Two-dimensional H, 0.36 bohr off the centre of a cavity of radius 0.4: a moment bootstrap for the energy, and which identities to add

An electron moves in the xz plane at distance a from a nucleus A of charge 1, fixed on the z axis at z = −0.18. Its distance from the point B on that axis at z = 0.18 is b, and a hard wall confines it to b ≤ 0.4. E is the ground-state energy. In atomic units
  H = −∇²/2 + V, with V = −1/a.
A large variational calculation gives E ≈ 14.9198 (computed). The task is to prove a lower bound without a basis set.

The configurations are |a − b| ≤ 0.36 ≤ a + b with b ≤ 0.4. Let c = (a² + b² − 0.1296)/(2ab), the cosine of the angle between the directions to A and B. The lowest state is unique and has no nodes, so it is a function of a and b. With Δ = ∇²,
  |∇a|² = 1, |∇b|² = 1, ∇a·∇b = c, Δa = 1/a, Δb = 1/b.

Let ψ be the lowest state, ⟨X⟩ the mean of X with weight |ψ|², and g = ∇ ln ψ. For any function f, ⟨f(H − E)⟩ = 0, which after integrating by parts reads
  ⟨f|g|²/2 + f(V − E) − Δf/4⟩ = 0.
For any vector field Y, integrating by parts gives
  ⟨Y·g + div Y/2⟩ = 0,
where div(h∇v) = ∇h·∇v + hΔv. Here Y and ∇f must stay bounded near the charges, have no jumps, and grow at most like a power, so that no boundary term is left. The bootstrap keeps a few of these identities, forgets that they come from a wave function, and allows any probability distribution of the configuration and of g that satisfies them. The bound is the lowest energy of any allowed distribution. An identity that this distribution already satisfies can't improve it alone. One that it violates may not either, if other distributions tie with it. To prove a bound, add the identities with multipliers, so that f and Y become sums. Completing the square in g gives
  ⟨f(V − E) − Δf/4 + div Y/2 − |Y|²/(2f)⟩ ≤ 0, provided that f ≥ 0.
So if the function in these brackets is nowhere negative with E₀ in place of E, then (E − E₀)⟨f⟩ ≥ 0, and E ≥ E₀. “Proved” means that this was verified rigorously for all configurations by Bernstein subdivision. Proved bounds are rounded down, and the gaps and their percentages come from the bounds and E as printed. Limits are for ε → 0⁺, and a vanishing probability can still add to a mean that is large there. The distributions are rounded, so they meet even the kept identities only to within about 3% of their terms.

Each round scans a list of 29 simple identities for single additions, taking each f with its matching Y. It also looks for groups, by adding all the identities up to some degree and, if they gain, dropping the least useful in turn. It sets aside additions that gain too little, are numerically doubtful, or would bring more than 6 new identities or 17 in all. Of the rest it keeps the one with the largest estimate of ln(old gap/new gap)/(n + 1), even if another has a better bound. Here n is the number of identities added, and the gap is to the computed E. Any other additions shown are picked afterwards, and only if their bounds are worse and don't nearly tie. The tests on the distributions also come afterwards, and play no part in the choice.

Start with (1), (2) and (3):
  (1) f = 1: ⟨|g|²⟩/2 − ⟨1/a⟩ − E = 0.
  (2) Y = ∇a: ⟨∇a·g⟩ + ⟨1/a⟩/2 = 0.
  (3) Y = ∇b: ⟨∇b·g⟩ + ⟨1/b⟩/2 = 0.
With f = 1 and Y = 2∇a, E ≥ −2 is proved, which leaves a gap of 17 to the computed E.
The allowed distribution with the lowest energy is about this one (computed), which no wave function has:
  probability 0.489 at a = 0.26, b = 0.4 (at the wall, on the side of A), with g = −2∇a
  probability 0.46 at a = 0.54, b = 0.4 (at the wall, on the side of B), with g = −2∇a
  probability 0.051 at a = 0.04, b = 0.4 (at the wall, on the axis, on the side of A), with g = −2∇a

Round 1. Some of the candidate identities, tested on this distribution with E = −2:
  (4) f = b³: ⟨b³|g|²⟩/2 − 9⟨b⟩/4 − ⟨b³/a⟩ − E⟨b³⟩ = 0.
    Here the left side is 0.128 − 0.900 − 0.256 + 0.128 ≈ −0.900.
  (5) Y = b³∇a: ⟨b³∇a·g⟩ + ⟨b³/a⟩/2 + 3⟨b²c⟩/2 = 0.
    Here the left side is −0.128 + 0.128 + 0.150 ≈ 0.150.
  (6) Y = b³∇b: ⟨b³∇b·g⟩ + 2⟨b²⟩ = 0.
    Here the left side is −0.080 + 0.320 ≈ 0.240.
  (7) f = a: ⟨a|g|²⟩/2 − ⟨1/a⟩/4 − 1 − E⟨a⟩ = 0.
    Here the left side is 0.76 − 1.00 − 1.00 + 0.76 ≈ −0.48.
  (8) Y = a∇a: ⟨a∇a·g⟩ + 1 = 0.
    Here the left side is −0.76 + 1.00 ≈ 0.24.
  (9) Y = a∇b: ⟨a∇b·g⟩ + ⟨a/b⟩/2 + ⟨c⟩/2 = 0.
    Here the left side is −0.494 + 0.472 + 0.312 ≈ 0.290.
Adding identities to those kept so far would give (computed):
  (4), (5) and (6): E ≥ 6.0
  (7), (8) and (9): no gain (meaning under about 1% of what is left to gain)
  (8): no gain
Keep (4), (5) and (6). Leaving one of them out would give, for example (computed):
  (4) and (5) alone: E ≥ 5.7
With f = 1 − 15b³ and Y = 0.63∇a + (1.5 − 20b³)∇b, E ≥ 5.7 is proved, which leaves a gap of 9.2.

Round 2. Some of the candidate identities:
  (10) Y = b∇a: ⟨b∇a·g⟩ + ⟨b/a⟩/2 + ⟨c⟩/2 = 0.
  (11) Y = b∇b: ⟨b∇b·g⟩ + 1 = 0.
Adding identities to those kept so far would give (computed):
  (10): E ≥ 6.3
  (9): no gain
  (7), (8) and (9): E ≥ 6.4
  (11): E ≥ 8.5
Keep (11). With f = 1 − 14.7b³ and Y = (0.77 − 3b³)∇a + (0.15 + 8b − 50b³)∇b, E ≥ 8.3 is proved, which leaves a gap of 6.6.

Round 3. Some of the candidate identities:
  (12) f = b²: ⟨b²|g|²⟩/2 − 1 − ⟨b²/a⟩ − E⟨b²⟩ = 0.
Adding identities to those kept so far would give (computed):
  (9): E ≥ 8.5
  (10): E ≥ 8.6
  (8) and (12): E ≥ 9.6
Keep (8) and (12). Leaving one of them out would give, for example (computed):
  (12) alone: E ≥ 8.9
  (8) alone: E ≥ 9.1
With f = 1 + 10b² − 38.6b³ and Y = (1 − 0.9a)∇a + (0.26 + 17b − 90b³)∇b, E ≥ 9.4 is proved, which leaves a gap of 5.5.
One more round was tried, but did not end in a better proved bound.

With 9 identities, the gap is 33% of the first one.